Bazley's bounds for two charged anyons with statistics parameter 1/3 in a trap

Two anyons in a plane gain the phase exp(iπα), α = 1/3, on exchange, and their wavefunction vanishes at contact. They have H = ½(p₁² + p₂² + r₁² + r₂²) + V in oscillator units, with V = 5/r at distance r. E is the third level with relative angular momentum 2 + α and an unexcited centre of mass.

Bounds are rounded outwards (lower ones down, upper ones up). Gaps and other percentages come from the printed numbers.

Write the state as f(r) times the free r^(7/3) exp(−r²/4). On f, H = 13/3 + K + V, and means ⟨…⟩ have the weight r^(17/3) exp(−r²/2). Here Krᵏ = k rᵏ − k(k + 14/3) rᵏ⁻², so Kr² = −40/3 + 2r² and Kr⁴ = −(104/3)r² + 4r⁴. ⟨Krᵏ⟩ = 0 and ⟨r⟩ = μ = √2 Γ(23/6)/Γ(10/3) ≈ 2.487298 give ⟨r²⟩ = 20/3, ⟨r³⟩ = (23/3)μ, ⟨r⁴⟩ = 520/9, ⟨r⁵⟩ = (667/9)μ, ⟨r⁶⟩ = 16640/27, ⟨r⁷⟩ = (23345/27)μ, ⟨r⁸⟩ = 632320/81 and ⟨r⁹⟩ = (957145/81)μ.

K has eigenfunctions f₀ = 1, f₁ = 1 − (3/20)r² and f₂ = 1 − (3/10)r² + (9/520)r⁴, at 0, 2 and 4, and ⟨f₁²⟩ = ⟨1 − (3/10)r² + (9/400)r⁴⟩ = 1 − 2 + 13/10 = 3/10 and ⟨f₂²⟩ = ⟨1 − (3/5)r² + (81/650)r⁴ − (27/2600)r⁶ + (81/270400)r⁸⟩ = 1 − 4 + 36/5 − 32/5 + 152/65 = 9/65. If P projects on the first n, Schwarz's inequality gives Bazley's V ≥ P(PV⁻¹P)⁻¹P. K plus this smaller operator is an n × n matrix with all other levels untouched, so its levels are lower bounds. V⁻¹ = r/5 needs
⟨f₀|r|f₀⟩ = ⟨r⟩ = μ
⟨f₀|r|f₁⟩ = ⟨r − (3/20)r³⟩ = μ − (23/20)μ = −(3/20)μ
⟨f₁|r|f₁⟩ = ⟨r − (3/10)r³ + (9/400)r⁵⟩ = μ − (23/10)μ + (667/400)μ = (147/400)μ
⟨f₀|r|f₂⟩ = ⟨r − (3/10)r³ + (9/520)r⁵⟩ = μ − (23/10)μ + (667/520)μ = −(9/520)μ
⟨f₁|r|f₂⟩ = ⟨r − (9/20)r³ + (81/1300)r⁵ − (27/10400)r⁷⟩ = μ − (69/20)μ + (6003/1300)μ − (4669/2080)μ = −(801/10400)μ
⟨f₂|r|f₂⟩ = ⟨r − (3/5)r³ + (81/650)r⁵ − (27/2600)r⁷ + (81/270400)r⁹⟩ = μ − (23/5)μ + (6003/650)μ − (4669/520)μ + (191429/54080)μ = (53073/270400)μ.
Normalized, V⁻¹ ≈ [[0.4975, −0.1362, −0.02314], [−0.1362, 0.6094, −0.1880], [−0.02314, −0.1880, 0.7052]], which is inverted before rounding.
For n = 3, inverting and adding K gives [[2.1718, 0.5530, 0.2187], [0.5530, 3.9288, 0.5323], [0.2187, 0.5323, 5.5672]], with third eigenvalue 5.764 < 6, so E − 13/3 ≥ 5.763.

Rayleigh–Ritz in the same functions gives upper bounds. Here are the bounds on E − 13/3, with gaps relative to V's shift of this level, about 1.81.
n | lower | upper | gap
3 | 5.763 | 6.211 | 25%
4 | 5.795 | 5.826 | 1.7%
8 | 5.8096 | 5.8124 | 0.15%
16 | 5.81144 | 5.81179 | 0.019%
32 | 5.811692 | 5.811738 | 0.0025%
The last step divides the gap by 0.019/0.0025 ≈ 7.6 ≈ 2^2.9, and 90% of the rest is the lower bound's, measured from the middle of the final enclosure. Even functions miss the cusp f′(0)/f(0) = 15/17. Inner projections and Rayleigh–Ritz on 8 powers of r, odd ones included (30 ms), give 5.81173321735 ≤ E − 13/3 ≤ 5.81173321753. Altogether 10.14506655068 ≤ E ≤ 10.14506655087.